Ground-state bootstrap of two coupled Kerr oscillators with one-photon driving

Bosonic modes a and b have, with no cut-off on the number of quanta,
  H = a†²a² − 2a†a − (a† + a) + b†²b² − 2b†b − (b† + b) + 0.25a†b†ab.
Bound its lowest eigenvalue E₀ on both sides.

Bounds, including derived ones, are rounded outwards (lower ones down, upper ones up). Widths and growth factors come from the printed numbers, and keep two significant digits.

Means are taken in a ground state, averaged over (a, b) → (b, a) and complex conjugation, so they are real. The equations of motion are
  [a, H] = 2a†a² + 0.25b†ab − 2a − 1
  [b, H] = 0.25a†ab + 2b†b² − 2b − 1
Stationarity, ⟨[O, H]⟩ = 0, gives
  O = a: 2⟨a†a²⟩ + 0.25⟨b†ab⟩ − 2⟨a⟩ − 1 = 0
  O = a²: 4⟨a†a³⟩ + 0.5⟨b†a²b⟩ − 2⟨a²⟩ − 2⟨a⟩ = 0
  O = ab: 2.25⟨a†a²b⟩ + 2.25⟨b†ab²⟩ − 3.75⟨ab⟩ − ⟨a⟩ − ⟨b⟩ = 0
  O = b: 0.25⟨a†ab⟩ + 2⟨b†b²⟩ − 2⟨b⟩ − 1 = 0
No operator lowers the ground energy, so ⟨O†[H, O]⟩ ≥ 0:
  O = a: −2⟨a†²a²⟩ − 0.25⟨a†b†ab⟩ + 2⟨a†a⟩ + ⟨a⟩ ≥ 0
  O = a†: 2⟨a†²a²⟩ + 0.25⟨a†b†ab⟩ + 2⟨a†a⟩ + 0.25⟨b†b⟩ − ⟨a⟩ − 2 ≥ 0
  O = a†a: ⟨a⟩ ≥ 0
  O = a†b: 1.75⟨a†²b†a²b⟩ − 1.75⟨a†b†²ab²⟩ + 3.5⟨a†b†ab⟩ − 1.75⟨b†²b²⟩ + ⟨a†ab⟩ − ⟨b†ab⟩ + ⟨b⟩ ≥ 0

For a short certificate, H equals −7.54 + v†Gv, where the positive pivots of G's Gaussian elimination show that it is a sum of squares:
  v = (b†b, a†a, b, a, b†, a†, 1), G = [1, 0.125, 0.358, 0.025, −0.358, −0.025, −1.79; 0.125, 1, 0.025, 0.358, −0.025, −0.358, −1.79; 0.358, 0.025, 0.385, −0.005, 0, 0, −1.03; 0.025, 0.358, −0.005, 0.385, 0, 0, −1.03; −0.358, −0.025, 0, 0, 0.195, 0.005, 0.388; −0.025, −0.358, 0, 0, 0.005, 0.195, 0.388; −1.79, −1.79, −1.03, −1.03, 0.388, 0.388, 7.15], pivots ≈ 1.0, 0.98, 0.26, 0.26, 0.0019, 0.0018, 0.033
So E₀ ≥ −7.54.

By themselves, squares O†O with O above degree 2 add nothing, since their leading terms can't cancel. They count in the rows that impose both ⟨O†O⟩ ≥ 0 and ⟨O†[H, O]⟩ ≥ 0. The table has the least and greatest ⟨H⟩ that the constraints allow, for all O up to a degree, from exactly checked semidefinite duals. The width between them is relative to 1.35, the best upper bound's gain over the best coherent state, whose energy is about −5.959.

constraints | free moments | lower | upper | width | seconds
squares only | 21 | −7.326 | none | — | 0.04
both, degree 2 | 29 | −7.325 | −5.53 | 1.3 | 0.1
both, degree 3 | 66 | −7.309866 | −7.30929 | 4.3×10⁻⁴ | 0.5
both, degree 4 | 123 | −7.30983193 | −7.30983192 | 7.4×10⁻⁹ | 4

A trial state with 30 oscillator states a mode gives E₀ ≤ −7.30983192. With constraints left out at degree 3, each bound's distance from the opposite end of the best interval, [−7.30983193, −7.30983192], grows by the factor in brackets:

restriction | lower | upper
O above degree 2 only annihilates | −7.3189 (×270) | −7.06 (×460)
O above degree 2 has at most one creation operator | −7.3174 (×220) | −7.17 (×260)
no O above degree 2 mixes modes | −7.3182 (×250) | −7.05 (×480)
⟨O†[H, O]⟩ ≥ 0 only to degree 2, stationarity kept | −7.3143 (×130) | −7.243 (×120)
⟨O†O⟩ only to degree 2 | −7.3162 (×190) | −7.291 (×35)

With ⟨H⟩ at most the trial state's energy, the constraints bound other means, beside uncertified values.

mean of | certified at degree 3 | an optimum with squares only
a†a | [1.58172, 1.58182] | 1.59
a†²a² | [1.43265, 1.43288] | 1.42
a† + a | [2.23302, 2.23315] | 2.22
a†² + a² | [1.62053, 1.62060] | 1.59
a†b + b†a | [2.55736, 2.55770] | 2.53
a†b† + ab | [2.41679, 2.41718] | 2.39
a†b†ab | [2.47146, 2.47189] | 2.49

The best coherent state, rounded to a = 1.1 and b = 1.1, gives E₀ ≤ −5.945. On the Fock states |1, 1⟩, |1, 2⟩, |1, 3⟩, |2, 1⟩, |2, 2⟩,
  H = [−3.75, −√2, 0, −√2, 0; −√2, −3.5, −√3, 0, −√2; 0, −√3, −1.25, 0, 0; −√2, 0, 0, −3.5, −√2; 0, −√2, 0, −√2, −3],
and the vector (0.94, 1, 0.33, 0.8, 0.74) gives E₀ ≤ −6.45. The ratio ⟨a†²a²⟩/⟨a†a⟩² is in [0.5725, 0.5728], so the number distribution is narrower than Poisson's. The variance of a + a† is in [0.7970, 0.7979], below the vacuum's 1. The covariance of a†a and b†b is negative, in [−0.03070, −0.02994].